Free energy of close-packed polydisperse rods on the square lattice

Each edge of the infinite square lattice is empty (0) or carries a bond (1). A vertex has Boltzmann weight 3 with one bond; 1 with two bonds in line; and is otherwise forbidden. Bound κ = lim Z^(1/N), where Z sums these weights on a rectangle of N vertices, with the outgoing edges free. The free energy per vertex is −kT ln κ.

Bounds are rounded outwards (lower ones down, upper ones up), and the gaps between them come from the printed numbers.

Let λₙ and μₙ be the growth factors of Z per row on an open strip and on a cylinder, with rows of n vertices. Building Z column by column instead uses a matrix S that is symmetric, because the weights are mirror symmetric. Rayleigh's principle for S, with half of a strip as trial vector, gives κ^(n−m) ≥ λₙ/λₘ for even m < n, and tr Sⁿ gives κⁿ ≤ μₙ for even n (Calkin–Wilf).

Each growth factor is the top eigenvalue of a transfer matrix T, in which a row stands for the n edges that lead to the next. Rows equivalent under spatial symmetry form one class. Entry (i, j) sums the weights of all rows of class j that can follow one of class i. Rows that are forbidden, or that nothing can follow, are left out.

With no vertices a row is one free edge, so λ₀ = 2.
Strip of 1, on 0, 1: T = [7 3; 3 1], so λ₁ = 4 + 3√2 ≈ 8.2426.
Strip of 2, on 00, 01, 11: T = [25 18 9; 9 12 3; 9 6 1] has the characteristic factor x² − 40x + 156, so λ₂ = 20 + 2√61 ≈ 35.620.
Cylinder of 2, joined both ways round, on 00, 01, 11: T = [19 0 9; 0 9 3; 9 6 1] has the characteristic factor x² − 19x − 90, so μ₂ = (19 + √721)/2 ≈ 22.926.
Strip of 3, on 000, 001, 010, 011, 101, 111: T = [88 72 27 54 0 27; 36 12 27 36 0 9; 27 54 9 18 27 9; 27 36 9 12 9 3; 0 0 27 18 0 3; 27 18 9 6 3 1] maps (42, 18, 18, 14, 5, 11) to (6531, 2817, 2754, 2190, 771, 1730), so 2754/18 ≤ λ₃ ≤ 1730/11. Numerically, λ₃ ≈ 155.62.
Cylinder of 3, on 000, 001, 011, 111: T = [28 81 0 27; 27 9 27 9; 0 27 18 3; 27 27 9 1] maps (25, 13, 6, 13) to (2104, 1071, 498, 1093), so 1071/13 ≤ μ₃ ≤ 2104/25. Numerically, μ₃ ≈ 83.430.
Strip of 4, on 0000, 0001, 0010, 0011, 0101, 0110, 0111, 1001, 1011, 1111: T = [313 234 216 216 0 81 162 81 0 81; 117 120 108 36 0 81 108 27 0 27; 108 108 117 117 81 27 54 0 81 27; 108 36 117 93 27 27 36 0 27 9; 0 0 81 27 81 27 36 0 27 9; 81 162 54 54 54 9 18 81 54 9; 81 108 54 36 36 9 12 27 18 3; 81 54 0 0 0 81 54 9 0 9; 0 0 81 27 27 27 18 0 9 3; 81 54 54 18 18 9 6 9 6 1] maps (44, 19, 19, 15, 5, 15, 12, 10, 4, 9) to (30260, 13044, 12807, 10215, 3375, 10206, 8010, 6624, 2763, 6306), so 6624/10 ≤ λ₄ ≤ 6306/9. Numerically, λ₄ ≈ 682.76.
Cylinder of 4, on 0000, 0001, 0011, 0101, 0111, 1111: T = [199 108 324 0 0 81; 27 171 54 0 81 27; 81 54 90 0 54 9; 0 0 0 81 54 9; 0 81 54 27 27 3; 81 108 36 18 12 1] maps (287, 92, 107, 10, 39, 99) to (109736, 35091, 40842, 3807, 14850, 37782), so 3807/10 ≤ μ₄ ≤ 109736/287. Numerically, μ₄ ≈ 381.92.

Each eigenvalue lies between a Rayleigh quotient and the largest ratio (Tv)ᵢ/vᵢ of a positive vector (Collatz–Wielandt), and what follows uses those enclosures unrounded, or the exact values. The table skips some odd n, takes the best m, and gives the least gap so far in ln κ over the estimated entropy, Δ ≈ 0.487 per vertex.
n | m | κ ≥ | κ ≤ | gap/Δ | time
1 | 0 | 4.1213 | – | – | <0.01 s
2 | 0 | 4.2202 | 4.7881 | 26% | <0.01 s
3 | 2 | 4.3689 | – | 19% | <0.01 s
4 | 2 | 4.3780 | 4.4208 | 2.0% | <0.01 s
5 | 4 | 4.3924 | – | 1.3% | <0.01 s
6 | 4 | 4.3933 | 4.3977 | 0.21% | <0.01 s
8 | 6 | 4.39480 | 4.39537 | 0.027% | <0.01 s
10 | 8 | 4.394959 | 4.395047 | 0.0041% | <0.01 s
12 | 10 | 4.394976 | 4.394992 | 0.00075% | 0.03 s
14 | 12 | 4.3949778 | 4.3949809 | 0.00014% | 0.1 s
16 | 14 | 4.39497808 | 4.39497869 | 2.8×10⁻⁵% | 0.5 s

Parity matters here: μ₃^(1/3) = 4.370 is below κ.

Altogether 1.48046254 ≤ ln κ ≤ 1.48046269. With all weights raised to the powers 1 ∓ 0.001, μ₁₆ gives κ ≤ 4.39061412 and κ ≤ 4.39934812. As ln κ is convex in that power, chords to κ ≥ 4.39497808 bound its slope, the mean log weight per vertex: 0.99343 ≤ ⟨ln w⟩ ≤ 0.99384. So the entropy has 0.48662 ≤ ln κ − ⟨ln w⟩ ≤ 0.48704.